The anatomy of a DQG certificate for singlet ZrH₂, (6e, 8o)

The model geometry, chosen for the singlet, is C2v, with these bond lengths in Å: each Zr–H 1.84. Angle: H1–Zr–H2 117°. H is the Coulomb Hamiltonian of 6 electrons in the 8 natural orbitals of a ¹A₁ CASSCF/def2-SVP (core potential on Zr) solution, with 4 inner orbitals (2 a₁, 1 b₁, 1 b₂) kept full. This finite model is defined by its integrals in double precision, and its lower bounds say nothing about the continuum.

Orbitals (C2v labels; main atomic weights; outer means beyond the valence shells):
1 (a₁): σ(Zr–H); H 1s 70%, Zr 4d 15%
2 (b₂): σ(Zr–H); H 1s 69%, Zr 4d 29%
3 (a₁): on Zr; Zr 5s 49%, Zr 4d 46%
4 (a₁): on Zr; Zr 4d 66%, H 1s 7%, non-valence 20%
5 (b₁): Zr 4d
6 (b₂): σ*(Zr–H); Zr 4d 47%, H 1s 29%, non-valence 24%
7 (a₁): σ*(Zr–H); Zr 5s 29%, H 1s 22%, non-valence 29%
8 (a₂): outer H p

The determinant Φ with occupations |22200000⟩ lies at −47.5439 hartree. E is H's lowest singlet eigenvalue, in millihartree (mEh) from there, and −E will be called the correlation energy. Which spin and symmetry blocks of the D, Q and G conditions carry the lower bound, and which squares hold its slack?

Energy bounds are rounded outwards (lower ones down, upper ones up). The gaps and percentages that follow come from the printed numbers, except the channels' shares in Φ and Ψ, which are rounded to add up to 100%.

⟨H⟩ is linear in the one- and two-electron density matrices (the moments), so its minimum under conditions that every state obeys is a lower bound, here certified in interval arithmetic. The minimizing moments are called the optimum. With annihilators a, occupations n = a†a and their total N, ⟨B†B⟩ ≥ 0 for any linear combination B of monomials aa (D), a†a† (Q) or a†a (G). For aaa (T1) or a†aa (T2), the three-electron terms cancel in ⟨B†B + BB†⟩ ≥ 0. T2′ is ⟨B†B + CC†⟩ ≥ 0, where C is of type a†aa and B adds single annihilators to it. The moments are spin-invariant, and obey the sum rules ⟨X(N − 6)⟩ = ⟨XS_z⟩ = 0 for X = 1 or a†a. So the 6 electrons form 6 singlet and 9 triplet pairs, and the 10 holes 15 and 30. The singlet operators are P(p,q) = (a_p↑a_q↓ + a_q↑a_p↓)/√2, P(p,p) = a_p↑a_p↓ and C(p,q) = (a†_p↑a_q↑ + a†_p↓a_q↓)/√2, and the triplets are represented by R(p,q) = a_p↑a_q↑ and M(p,q) = a†_p↑a_q↓. Each condition thus splits into a singlet and a triplet channel, which are matrices with a row for each operator.

Full CI (326 ¹A₁ functions) gives a state Ψ with the leading weights |22200000⟩ 0.792, |22020000⟩ 0.090, |22002000⟩ 0.086, |11200110⟩ 0.0097, |20200200⟩ 0.0041, |20200020⟩ 0.0024 and occupations 1.973, 1.967, 1.635, 0.190, 0.177, 0.030, 0.028, 0.002. Ψ proves E ≤ −68.9828 and is numerically exact, so a lower bound's gap to that is its own slack. DQG gives E ≥ −72.28 in 0.4 s, a gap of 3.2972 mEh, or 4.8% of the correlation energy.

The multipliers found write H − L = Σ w B†B, with L the bound and w ≥ 0 in mEh, up to the sum rules and the spin average. So in Φ the squares add up to −L = 72.28 mEh. These are the largest, with the leading terms of each normalized B (all such details are uncertified).
block | terms of B that annihilate Φ | its other terms | w | ⟨B†B⟩ in Φ | product
G singlet A₁ | 0.62 C(2,6) + 0.55 C(1,7) − 0.25 C(5,5) + … | −0.22 C(3,3) + 0.11 C(1,1) + 0.11 C(2,2) + 0.09 C(6,2) + 0.07 C(7,1) + … | 717 | 0.015 | 10.8
D singlet A₁ | 0.57 P(5,5) + 0.49 P(7,7) + 0.35 P(4,4) + … | 0.33 P(3,3) + 0.06 P(2,2) + 0.06 P(1,1) | 83.5 | 0.11 | 9.19
G triplet A₁ | 0.74 M(3,4) + 0.33 M(3,3) − 0.33 M(4,4) + … | −0.26 M(4,3) + … | 99.6 | 0.067 | 6.67
G singlet B₁ | 0.91 C(3,5) + 0.21 C(1,5) + … | 0.30 C(5,3) + … | 68.4 | 0.090 | 6.16
That is 45% of the sum.

In Ψ they add up to the gap, and the bound would be exact if every B annihilated Ψ. These are the largest there.
block | terms of B that annihilate Φ | its other terms | w | ⟨B†B⟩ in Ψ | product
G singlet A₁ | 0.71 C(3,4) − 0.39 C(3,7) + 0.37 C(1,3) + … | 0.24 C(4,3) − 0.08 C(3,3) + 0.05 C(2,2) + … | 53.9 | 0.0055 | 0.296
G singlet B₂ | 0.49 C(2,7) + 0.45 C(1,6) + 0.38 C(1,2) + … | 0.06 C(7,2) + 0.05 C(6,1) − 0.02 C(4,2) | 877 | 0.00030 | 0.263
G singlet A₁ | 0.68 C(3,7) + 0.36 C(1,7) + 0.34 C(3,4) + … | 0.13 C(4,3) + 0.11 C(2,2) + 0.07 C(7,3) − 0.07 C(1,1) − 0.05 C(3,3) + … | 36.2 | 0.0060 | 0.217
G singlet A₁ | 0.62 C(2,6) + 0.55 C(1,7) − 0.25 C(5,5) + … | −0.22 C(3,3) + 0.11 C(1,1) + 0.11 C(2,2) + 0.09 C(6,2) + 0.07 C(7,1) + … | 717 | 0.00028 | 0.201
That is 30% of the sum.

Each channel's share of those two sums, over all its squares before rounding, and the bound without it:
channel | rows | in Φ | in Ψ | E ≥ without it | factor on the gap
D singlet | 36 | 21% | 15% | −80.92 | ×3.62
D triplet | 28 | < 1% | 8% | −72.59 | ×1.09
Q singlet | 36 | 5% | 4% | −72.71 | ×1.13
Q triplet | 28 | < 1% | < 1% | −72.28 | ×1.00
G singlet | 64 | 44% | 51% | −95.1 | ×7.92
G triplet | 64 | 30% | 22% | −76.13 | ×2.17

Without the G singlet, the optimum violates G, for example on orbitals 2 [σ(Zr–H)], 3 [on Zr], 5 [Zr 4d] and 8 [outer H p]. Take B₁ = a†₅↓a₃↓, B₂ = a†₃↑a₅↑ and B₃ = a†₂↑a₈↑.
rounded mean of | Ψ | optimum
B₁†B₁ = n₃↓(1−n₅↓) = n₃↓ − n₃↓n₅↓ | 0.817 | 0.803
B₂†B₂ = (1−n₃↑)n₅↑ = n₅↑ − n₃↑n₅↑ | 0.088 | 0.097
B₃†B₃ = (1−n₂↑)n₈↑ = n₈↑ − n₂↑n₈↑ | 0.000 | 0.003
B₁†B₂ = a†₃↓a₅↓a†₃↑a₅↑ = a†₃↑a†₃↓a₅↓a₅↑ | −0.268 | −0.276
B₁†B₃ = a†₃↓a₅↓a†₂↑a₈↑ = −a†₂↑a†₃↓a₈↑a₅↓ | −0.003 | −0.044
B₂†B₃ = a†₅↑a₃↑a†₂↑a₈↑ = −a†₂↑a†₅↑a₈↑a₃↑ | 0.001 | −0.003
For B = B₁ + 2B₂ + 2B₃, the last column gives ⟨B†B⟩ = 0.803 + 4×0.097 + 4×0.003 − 4×0.276 − 4×0.044 − 8×0.003 = −0.101, against 0.093 in Ψ.

Without the D singlet, the optimum violates D, for example on orbitals 3, 4 [on Zr] and 5 [Zr 4d]. Take B₁ = a₃↓a₃↑, B₂ = a₄↓a₄↑ and B₃ = a₅↓a₅↑.
rounded mean of | Ψ | optimum
B₁†B₁ = n₃↑n₃↓ | 0.816 | 0.762
B₂†B₂ = n₄↑n₄↓ | 0.093 | 0.097
B₃†B₃ = n₅↑n₅↓ | 0.088 | 0.082
B₁†B₂ = a†₃↑a†₃↓a₄↓a₄↑ | −0.274 | −0.305
B₁†B₃ = a†₃↑a†₃↓a₅↓a₅↑ | −0.268 | −0.288
B₂†B₃ = a†₄↑a†₄↓a₅↓a₅↑ | 0.090 | −0.073
For B = B₁ + B₂ + B₃, the last column gives ⟨B†B⟩ = 0.762 + 0.097 + 0.082 − 2×0.305 − 2×0.288 − 2×0.073 = −0.391, against 0.093 in Ψ.

Without the G triplet, the optimum violates G, for example on orbitals 1, 2 [σ(Zr–H)]. Take B₁ = a†₂↑a₁↓ and B₂ = a†₁↑a₂↓.
rounded mean of | Ψ | optimum
B₁†B₁ = n₁↓(1−n₂↑) = n₁↓ − n₁↓n₂↑ | 0.010 | 0.002
B₂†B₂ = (1−n₁↑)n₂↓ = n₂↓ − n₁↑n₂↓ | 0.007 | 0.001
B₁†B₂ = a†₁↓a₂↑a†₁↑a₂↓ = −a†₁↑a†₁↓a₂↓a₂↑ | −0.007 | −0.007
In the last column the cross term's size exceeds the Cauchy–Schwarz limit √(0.002×0.001) = 0.001. For B = B₁ + B₂, ⟨B†B⟩ = 0.002 + 0.001 − 2×0.007 = −0.011, against 0.003 in Ψ.

Without the D triplet, the optimum violates D, for example on orbitals 4 [on Zr], 5 [Zr 4d], 6 [σ*(Zr–H)] and 8 [outer H p]. Take B₁ = a₈↑a₆↑ and B₂ = a₅↑a₄↑.
rounded mean of | Ψ | optimum
B₁†B₁ = n₆↑n₈↑ | 0.000 | 0.001
B₂†B₂ = n₄↑n₅↑ | 0.000 | 0.000
B₁†B₂ = a†₆↑a†₈↑a₅↑a₄↑ | 0.000 | −0.005
In the last column B₂ has a mean square of about zero, which by Cauchy–Schwarz leaves no room for such a cross term. For B = B₁ + B₂, ⟨B†B⟩ = 0.001 + 0.000 − 2×0.005 = −0.009, against 0.000 in Ψ.

Dropping a single symmetry block of G gives these lower bounds, and factors on the gap.
symmetry | rows | singlet | triplet
A₁ | 22 | −91.5 (×6.83) | −74.89 (×1.79)
A₂ | 12 | −72.42 (×1.04) | −72.28 (×1.00)
B₁ | 12 | −73.85 (×1.48) | −72.32 (×1.01)
B₂ | 18 | −75.99 (×2.13) | −73.81 (×1.46)

Adding three-index channels to DQG, one at a time:
added | rows | E ≥ | gap closed | seconds
T1 doublet | 168 | −70.797 | 45% | 0.7
T1 quartet | 56 | −72.02 | 7.9% | 0.4
T2′ doublet | 520 | −69.0477 | 98% | 2.6
T2′ quartet | 224 | −70.108 | 66% | 0.8
all four | 968 | −69.0459 | 98% | 3.8